The 5gφ level of C⁵⁺ beside an antiproton at R = 3 bohr

An electron in ℝ³ has H = −½Δ − 6/r_A + 1/r_B in atomic units, with A and B fixed 3 apart. In ξ = (r_A+r_B)/3 and η = (r_B−r_A)/3, 5gφ has axial angular momentum m = 3, no node in ξ and one node in η. We enclose the 5gφ eigenvalue E.

Bounds are rounded outwards (lower ones down, upper ones up). Gaps and percentages come from the printed numbers, unless stated otherwise.

At R = 0 the level is the 5g state of charge 5, at −1/2. At large R, 5gφ becomes A's n = 5 parabolic state with n₁ = 0, n₂ = 1, at −18/25.

With E = −(2/9)p², 2r_Ar_B(H−E) splits into
X = −∂(ξ²−1)∂ + 9/(ξ²−1) + p²(ξ²−1) − 15ξ on ξ > 1 and Y = −∂(1−η²)∂ + 9/(1−η²) + p²(1−η²) − 21η on |η| < 1.
Let α be X's lowest eigenvalue, and β Y's second. Both grow with p, and they cancel at the p of 5gφ. So any p and λ with α ≥ λ ≥ −β prove E ≥ −(2/9)p², and the reverse inequalities prove the reverse.

For a lower bound take p = 1.53 and λ = −20.15, and put ν = 15/2p = 250/51 and x = 3.06(ξ−1). Expand in Laguerre functions, f = x^(3/2) e^(−x/2) Σ cₖLₖ⁽³⁾(x), whose squared norms go as the binomials C(k+3,3). X is the diagonal 6.12(k+2) − ν(ν−1) − 15, plus D†D with D = x d/dx + x/2 − 199/51, minus 13.77/(x+6.12). D†D is a sum of squares that link neighbouring k. The last term is −9/4 plus more squares, since f²x/(x+6.12) is the minimum of (f−d)² + xd²/6.12 over a second series d with coefficients dₖ. Dropping the squares that reach k ≥ 3 can only lower X + 20.15. It leaves a diagonal tail ≥ 14.3 and this form, exact in the proof and rounded here:
−3.987c₀² + 8.531c₁² + 82.53c₂² + (2.402c₀ + 4c₁)² + 4(1.402c₁ + 5c₂)² + 2.25(c₀ − d₀)² + 9(c₁ − d₁)² + 22.5(c₂ − d₂)² + 1.471(d₀ − d₁)² + 7.353(d₁ − d₂)².
Gaussian elimination, here and below on the exact form, gives the pivots 3.72 (d₀), 2.67 (c₀), 16.9 (d₁), 4.85 (c₁), 25.4 (d₂), 40.5 (c₂). Each negative one counts an eigenvalue under λ, and with no negative pivot, α ≥ −20.15.

On series Σ (2l+1)uₗPₗ⁽³⁾(η) of associated Legendre functions, Y − 20.15 has the form Σ C(l+3,6)[(2l+1)(l²+l−41.15)uₗ² + 21(l+4)(uₗ−uₗ₊₁)² + 2.3409(l+4)(l+5)(uₗ−uₗ₊₂)²/(2l+3)]. Dropping the squares that reach l ≥ 10 leaves a tail ≥ 68.85 and this symmetric 7×7 band matrix:
l | diagonal | to l+1 | to l+2 | pivot
3 | −42.48 | −147 | −14.57 | −42.5
4 | 97.81 | −1176 | −107.3 | 606
5 | 3502 | −5292 | −453.8 | 1418
6 | 25409 | −17640 | −1442 | 4126
7 | 117198 | −48510 | −3817 | 25854
8 | 408672 | −116424 | – | 289931
9 | 977852 | – | – | 923752
With one negative pivot, β ≥ 20.15 and E ≥ −(2/9)(1.53)² ≥ −0.5202.

For an upper bound keep every square, but set the coefficients with k ≥ 3 or l ≥ 10 to zero, which can only raise α and β. At p = 1.52, λ = −20.3 and ν = 375/76, X + 20.3 gives
−4.202c₀² + 7.511c₁² + 79.58c₂² + (2.434c₀ + 4c₁)² + 4(1.434c₁ + 5c₂)² + 10(0.4342c₂)² + 2.25(c₀ − d₀)² + 9(c₁ − d₁)² + 22.5(c₂ − d₂)² + 1.480(d₀ − d₁)² + 7.401(d₁ − d₂)² + 22.20d₂²,
which is about −6.3 at (d₀, c₀, d₁, c₁, d₂, c₂) = (9, 16, −2, −5, 0, 1), so α < −20.3. Y − 20.3 gives Σ C(l+3,6)[(2l+1)(l²+l−41.3)uₗ² + 21(l+4)(uₗ−uₗ₊₁)² + 2.3104(l+4)(l+5)(uₗ−uₗ₊₂)²/(2l+3)]:
l | diagonal | to l+1 | to l+2 | pivot
3 | −43.72 | −147 | −14.38 | −43.7
4 | 86.96 | −1176 | −105.9 | 581
5 | 3450 | −5292 | −447.9 | 1267
6 | 25225 | −17640 | −1423 | 1344
7 | 116670 | −48510 | −3767 | −168844
8 | 416239 | −116424 | – | 443132
9 | 1.246×10⁶ | – | – | 1.22×10⁶
With 2 negative pivots, β < 20.3 and E < −0.5134.

Keeping N Laguerre and L Legendre terms, and tuning p, gives these bounds on E. The spreads are the distances between the two bounds on α, and on β, at the true p.
N | L | α spread | β spread | lower | upper | gap/(−E) | time
0 | 0 | – | – | −1.78 | none | – | 6 ms
2 | 3 | 0.6 | 8 | −0.687 | −0.484 | 39% | 7 ms
2 | 5 | 0.6 | 0.3 | −0.532 | −0.512 | 3.9% | 7 ms
3 | 7 | 0.002 | 0.0005 | −0.517985 | −0.517922 | 0.012% | 7 ms
4 | 9 | 1×10⁻⁵ | 3×10⁻⁷ | −0.51794437 | −0.51794409 | 5.4×10⁻⁵% | 8 ms
5 | 9 | 3×10⁻⁷ | 3×10⁻⁷ | −0.517944220 | −0.517944207 | 2.5×10⁻⁶% | 7 ms
The first row, with no squares, solves 8p + 7.5/p − 56.25/p² = 18.25. With long cuts but one whole group of squares omitted, the bound is −1.32 without 21(1−η) (155% too low), −0.581 without D†D (12% too low), −0.563 without p²(1−η²) (8.7% too low) and −0.542 without the differences of the dₖ (4.6% too low).

Uncertified, the eigenfunctions of X and Y for 5gφ have ⟨ξ⟩ = 3.147, ⟨ξ²⟩ = 10.76, ⟨η⟩ = 0.182 and ⟨η²⟩ = 0.225. So ⟨1/r_A⟩ = (2/3)(3.147 + 0.182)/(10.76 − 0.225) = 0.211, ⟨1/r_B⟩ = (2/3)(3.147 − 0.182)/(10.76 − 0.225) = 0.188. Their unrounded values give ⟨−½Δ⟩ = 0.559 and, by the virial theorem, dE/dR = −0.014.

Going through the components of 5g, cuts that reach a gap of 0.01% before rounding give:
level | ξ, η nodes | p | N | L | E
5gσ | 0, 4 | 1.4 | 5 | 10 | [−0.46321, −0.46318]
5gπ | 0, 3 | 1.5 | 5 | 9 | [−0.47909, −0.47906]
5gδ | 0, 2 | 1.5 | 4 | 8 | [−0.49907, −0.49903]
5gφ | 0, 1 | 1.5 | 4 | 7 | [−0.51796, −0.51794]
5gγ | 0, 0 | 1.6 | 3 | 6 | [−0.53447, −0.53446]
This proves 5gγ < 5gφ < 5gδ < 5gπ < 5gσ.